How much do the electrons of Fm⁵⁹⁺ repel?

Fm⁵⁹⁺ (niobium-like fermium) has 41 electrons and a fixed nucleus, with H = Σᵢ(−½∇ᵢ² − 100/rᵢ) + W (continuum, nonrelativistic, atomic units), where W sums 1/rᵢⱼ over 820 pairs. Bound ⟨W⟩ and ⟨Σ1/rᵢ⟩ in an exact ground state, of energy E.

Bounds are rounded outwards (lower ones down, upper ones up). The gap and percentages come from the printed numbers.

The Hartree–Fock determinant [Kr] 4d⁵ ⁶S gives E ≤ −28550. So for any number t, a lower bound L on H + tW gives, in the ground state, t⟨W⟩ ≥ L − E ≥ L + 28550. Smearing the 41 electrons to Gaussians of width s lowers their repulsion, and their difference from a screening charge (charges q shaped like exp(−r²/a²)) has a positive Coulomb energy. Dropping that square gives Onsager's inequality W ≥ Σᵢu(rᵢ) − D, with u(r) = maxₛ[Σq erf(r/√(a² + s²))/r − 1/(√(2π)s)] and D = ΣΣqq′/√(π(a² + a′²)). That leaves independent electrons, whose lowest levels we add up. At t = 0, (q, a) = (1.6, 0.014), (5.7, 0.04), (15.9, 0.1), (17.6, 0.24) gives D ≤ 5208.98 (the unrounded sum of self-energies near 72.9, 324, 1009, 515 and cross terms near 243, 284, 132, 950, 465, 1214). At a few radii, with one term for each Gaussian and the smeared electron's self-energy last, adding the terms as rounded:

r | best s | u(r) | screened charge 100 − ru
0.01 | 0.010 | 94 + 153 + 178 + 83 − 40 = 468 | 95.3
0.02 | 0.013 | 69 + 142 + 176 + 82 − 31 = 438 | 91.2
0.05 | 0.022 | 31.8 + 100.2 + 162.2 + 81.2 − 18.1 = 357.3 | 82.1
0.1 | 0.036 | 16.0 + 56.5 + 129.9 + 77.4 − 11.1 = 268.7 | 73.1
0.2 | 0.067 | 8.0 + 28.5 + 78.0 + 65.4 − 6.0 = 173.9 | 65.2
0.5 | 0.19 | 3.20 + 11.40 + 31.77 + 34.46 − 2.10 = 78.73 | 60.6

Lower bounds on the filled levels of −½∇² − 100/r + u are 1s² −4547.64, 2s² −910.65, 2p⁶ −889.58, 3s² −324.36, 3p⁶ −314.00, 3d¹⁰ −294.53, 4s² −157.40, 4p⁶ −152.50, 4d⁵ −143.60, so E ≥ −23679.88 − 5208.98 ≥ −28889. That gap, 339 or 1.2% of the upper bound's size, gets divided by t, so t can't be small, while a large t distorts the atom.

The ground state's kinetic energy is |E| (virial theorem), so rescaling it gives the sharper 2|E| − t⟨W⟩ ≤ 2√(|E||L|). As |E| − √(|E||L|) grows with |E| here, 28550 may stand for |E|. The table shows both versions.

t | L | ⟨W⟩, plain | ⟨W⟩, rescaled
−1 | −34063 | ≤ 5513 | ≤ 5270
−0.95 | −33785 | ≤ 5511 | ≤ 5279
−0.7 | −32425 | ≤ 5536 | ≤ 5360
−0.5 | −31374 | ≤ 5648 | ≤ 5515
−0.2 | −29858 | ≤ 6540 | ≤ 6467
0.2 | −27954 | ≥ 2980 | ≥ 2995
0.5 | −26617 | ≥ 3866 | ≥ 3933
0.7 | −25770 | ≥ 3971 | ≥ 4073
1 | −24568 | ≥ 3982 | ≥ 4131
1.5 | −22768 | ≥ 3854 | ≥ 4072
2 | −21317 | ≥ 3616 | ≥ 3880

At t = −1, the repulsion is gone, and L = −100²(2/2 + 8/8 + 18/18 + 13/32). Hence ⟨W⟩ ≤ 2(28550 − √(28550 × 34063))/(−1) ≤ 5270.

At t = 1, with u and D multiplied by 2, (q, a) = (1.8, 0.015), (5.8, 0.044), (16.9, 0.12), (16.5, 0.36) gives 2D ≤ 8529.87 (the unrounded sum of self-energies near 172, 610, 1899, 603 and cross terms near 507, 568, 186, 1731, 595, 1658) and, per electron, the lower bounds 1s² −4198.98, 2s² −652.66, 2p⁶ −616.55, 3s² −150.74, 3p⁶ −135.09, 3d¹⁰ −105.14, 4s² −44.90, 4p⁶ −39.24, 4d⁵ −29.23, so H + tW ≥ −16037.39 − 8529.87 ≥ −24568. Hence ⟨W⟩ ≥ 2(28550 − √(28550 × 24568))/1 ≥ 4131.

So 4131 ≤ ⟨W⟩ ≤ 5270, around the determinant's 5047. The width is 23% of that value and 3.4 times the energy gap, and rescaling removed 26% of the plain interval. The virial theorem also gives 100⟨Σ1/rᵢ⟩ = ⟨W⟩ + 2|E|, so ⟨Σ1/rᵢ⟩ is between (4131 + 57100)/100 ≥ 612 and (5270 + 57778)/100 ≤ 631. The determinant has 2 × 99.4 + 2 × 23.7 + 6 × 23.7 + 2 × 9.6 + 6 × 9.5 + 10 × 9.5 + 2 × 4.9 + 6 × 4.8 + 5 × 4.7 ≈ 622, subshell by subshell. The ratio of repulsion to nuclear attraction, ⟨W⟩/(⟨W⟩ + 2|E|), lies between 0.066 and 0.085.